Magnetization steps of spins 1 on a polyhedron of 5 triangles and 3 pentagons

All 9 sites have spin s = 1. H = Σ J Sᵢ·Sⱼ over 15 bonds:
J = 1 on 1–2, 1–3, 1–6, 2–3, 2–8, 3–4, 4–5, 4–9, 5–6, 5–7, 5–9, 6–7, 7–8, 7–9, 8–9
Bound the lowest energy E(S) of each total spin. With M the total Sᶻ, which M are provably the ground state's in H − hM?

Bounds on E(S) are rounded outwards (lower ones down, upper ones up), and the largest ε is rounded up. Gaps, steps and percentages come from the printed numbers.

The polarized state has E(9) = 15×1 = 15. A magnon Σ uᵢS⁻ᵢ lowers this by ε if εuᵢ = Σⱼ J sⱼ(uᵢ − uⱼ). Here Σⱼ J sⱼ is 3 on {1,2,3,4,6,8} and 4 on {5,7,9}, which leads to ε(ε² − 6ε + 6)(ε³ − 12ε² + 45ε − 51)² = 0. The largest ε is the top root of ε³ − 12ε² + 45ε − 51, just under 5.5321 (2-fold). With each spin split into 2s spins 1/2, magnons are bosons whose hard cores and SᶻSᶻ repulsion (J > 0) only raise the energy, so E(9 − k) ≥ 15 − 5.5321k, and ε is the saturation field.

For S = 3, split H − 2M into solvable pieces, whose minima add up to a lower bound. S(A) sums the spins on the sites A, and a ⊗ b → c gives the sizes of two spins and of their sum. M′ is a piece's own M:
  S₁·S₆ − M′ is least at 1 ⊗ 1 → 0: −2 − 1×0 = −2; likewise S₂·S₈ and S₃·S₄
  0.5 S(1,2,3)² − M′ is least at spin 0: 0.5×0 − 1×0 = 0
  0.5 S(4,5,9)² − M′ is least at spin 0: 0.5×0 − 1×0 = 0; likewise S(5,6,7)² and S(7,8,9)²
The pieces' fields total 2×1 = 2 on every site. Subtract the squares' s(s+1) terms, 12. The sum is −3×2 − 12 = −18, so at M = S, E(S) ≥ −18 + 2S.

A moment bound minimizes ⟨H⟩ requiring only ⟨O†O⟩ ≥ 0 for spin polynomials O of a given degree (at degree 3, scalars and vectors on connected sites), and that S² acts as S(S+1) in the moments used. From degree 2 it also uses two facts about a sector's lowest state: ⟨[H, Sᵢ·Sⱼ×Sₖ]⟩ = 0, and ⟨[O, [H, O]]⟩ ≥ 0 for O = Σ c Sᵢ·Sⱼ. At S = 3 the sizes are 9 (<0.1 s), 138 (0.1 s) and 718 (0.7 s) moments. Certified bounds on E(S), with the pieces retuned for each S:
S | multiplets | magnons ≥ | pieces ≥ | degree 1 ≥ | degree 2 ≥ | degree 3 ≥ | trial ≤
8 | 8 | 9.467 | 9.000 | 3.081 | 9.277 | 9.465 | 9.468
7 | 36 | 3.935 | 3.571 | −1.640 | 4.240 | 4.523 | 4.632
6 | 111 | −1.597 | −1.000 | −5.761 | −0.160 | 0.117 | 0.275
5 | 258 | −7.129 | −5.000 | −9.283 | −3.932 | −3.689 | −3.411
4 | 468 | −12.661 | −9.000 | −12.208 | −7.078 | −6.868 | −6.542
3 | 672 | −18.193 | −12.000 | −14.538 | −9.601 | −9.403 | −9.097
2 | 750 | −23.725 | −14.000 | −16.276 | −11.490 | −11.274 | −10.971
1 | 603 | −29.257 | −16.000 | −17.428 | −12.726 | −12.472 | −12.244
0 | 232 | −34.789 | −18.000 | −18.001 | −13.309 | −12.996 | −12.904

Relative to the spectrum's width, about 15 + 12.904 = 27.904, the worst gaps to the trial energies are 78% for magnons (at S = 0), 18% for pieces (at S = 0), 23% for degree 1 (at S = 8), 1.9% for degree 2 (at S = 4) and 1.2% for degree 3 (at S = 4).

M = S is lowest wherever its trial energy − hS is below the lower bound − hS′ of every other spin S′. That proves these steps below saturation:
  M = 0 between h = 0 and −12.472 + 12.904 = 0.432
  M = 1 between h = −12.244 + 12.996 = 0.752 and −11.274 + 12.244 = 0.97
  M = 2 between h = −10.971 + 12.472 = 1.501 and −9.403 + 10.971 = 1.568
  M = 3 between h = −9.097 + 11.274 = 2.177 and −6.868 + 9.097 = 2.229
  M = 5 between h = −3.411 + 6.868 = 3.457 and 0.117 + 3.411 = 3.528
  M = 6 between h = 0.275 + 3.689 = 3.964 and 4.523 − 0.275 = 4.248
  M = 7 between h = 4.632 − 0.117 = 4.515 and 9.467 − 4.632 = 4.835
  M = 8 between h = 9.468 − 4.523 = 4.945 and 15 − 9.468 = 5.532
The widest of these, at 8/9 of the full M, spans 11% of the saturation field. The table leaves M = 4 undecided.